A strict-correlation bound on the ground state of three electrons hopping on 8 sites in a row

A finite lattice model has three spin-polarized electrons, at most one per site. The sites are at A 0, B 1, C 2, D 3, E 4, F 5, G 6, H 7. The Coulomb pair energy 36/r is rounded to w = 36, 18, 12, 9, 7, 6, 5 at distances r = 1, 2, 3, 4, 5, 6, 7. A trap 2r² around D gives the rounded site energies v = A 18, B 8, C 2, D 0, E 2, F 8, G 18, H 32. With n_i counting the particles on site i, the Hamiltonian is Ĥ = T + Σ v_i n_i + W, where W is the total repulsion and T hops with amplitude −t = −3 along the bonds AB, BC, CD, DE, EF, FG, GH. E₀ is its lowest eigenvalue.

Bounds are rounded outwards (lower ones down, upper ones up). Gaps come from the printed numbers.

The pair energies are
   B  C  D  E  F  G  H
A 36 18 12  9  7  6  5
B    36 18 12  9  7  6
C       36 18 12  9  7
D          36 18 12  9
E             36 18 12
F                36 18
G                   36

Upper bounds. Without hopping, the best configuration (list of occupied sites) is BDF, with repulsion 18 + 9 + 18 = 45 and site energy 16, so E₀ ≤ 61. A trial vector from diagonalizing 56 states gives E₀ ≤ 54.05, with ⟨n⟩ = A 0.32, B 0.65, C 0.11, D 0.80, E 0.14, F 0.56, G 0.40, H 0.02. Gaps are relative to the 6.95 that hopping gains.

Lower bounds. For any potential u, Ĥ = (T + Σ (v_i + u_i) n_i) + (W − Σ u_i n_i). The first part describes free fermions, and is at least the sum of its lowest filled levels, which are rounded down here. The second is classical, and is at least its minimum over the 56 configurations.
1. Take u = 0. The filled levels sum to −3.69 + 0.67 + 3.93 = 0.91. The classical minimum is 26, at ADH (tied with AEH). So E₀ ≥ 26.91 (gap 391%).
2. Take u = −v, which leaves bare hopping. The filled levels sum to −5.64 − 4.60 − 3.00 = −13.24. The classical minimum is 45 + 16 = 61, at BDF. So E₀ ≥ 47.76 (gap 91%).
3. Take the mean field of the trial occupations, Σ_{j≠i} w_ij ⟨n_j⟩, rounded and shifted: u = (3, 0, 31, 0, 29, 4, 0, 0). The filled levels sum to −0.57 + 7.02 + 10.33 = 16.78. The classical minimum is 37 − 60 = −23, at CEH. So E₀ ≥ −6.22 (gap 867%).
4. Maximize over u, which is Kohn–Sham theory with the strictly correlated functional, and round: u = (8, 16, 24, 24, 24, 16, 8, 0). The filled levels sum to 19.34 + 20.55 + 22.36 = 62.25. The classical minimum is 45 − 56 = −11, at ACE (tied with ACF, ADF, BDF, BDG, BEG, CEG and CEH). So E₀ ≥ 51.25 (gap 40%).

Before u is rounded, mixtures of the free ground states and of the classical minima share one density, A 0.25, B 0.63, C 0.29, D 0.63, E 0.29, F 0.58, G 0.31, H 0.03 (uncertified; rounding makes them total 3.01). The determinant of the filled levels is itself a trial state, with energy at most 57.1. The gap of 2.80 has two sources: the trial vector lies 1.48 above step 4's sum of levels and 1.32 above its classical minimum. Eight of the vector's likeliest configurations are
configuration | repulsion W | Σu | W − Σu above its minimum | probability
BDF | 18 + 9 + 18 = 45 | 56 | 0 | 0.314
BDG | 18 + 7 + 12 = 37 | 48 | 0 | 0.206
ADF | 12 + 7 + 18 = 37 | 48 | 0 | 0.159
ADG | 12 + 6 + 12 = 30 | 40 | 1 | 0.080
BEG | 12 + 7 + 18 = 37 | 48 | 0 | 0.060
ACF | 18 + 7 + 12 = 37 | 48 | 0 | 0.039
BEF | 12 + 9 + 36 = 57 | 56 | 12 | 0.017
BCF | 36 + 9 + 12 = 57 | 56 | 12 | 0.016

Changing the hopping, with u optimized anew and each gap relative to that hopping's gain:
t | E₀ ≥, with u = 0 | E₀ ≥, best u | E₀ ≤ | gap
1 | 29.6 | 58.89 | 59.87 | 87%
2 | 28.6 | 55.24 | 57.29 | 55%
3 | 26.9 | 51.25 | 54.05 | 40%
8 | 11.6 | 30.07 | 34.52 | 17%
20 | −36.4 | −22.31 | −16.80 | 7.1%
80 | −297.6 | −286.22 | −280.27 | 1.7%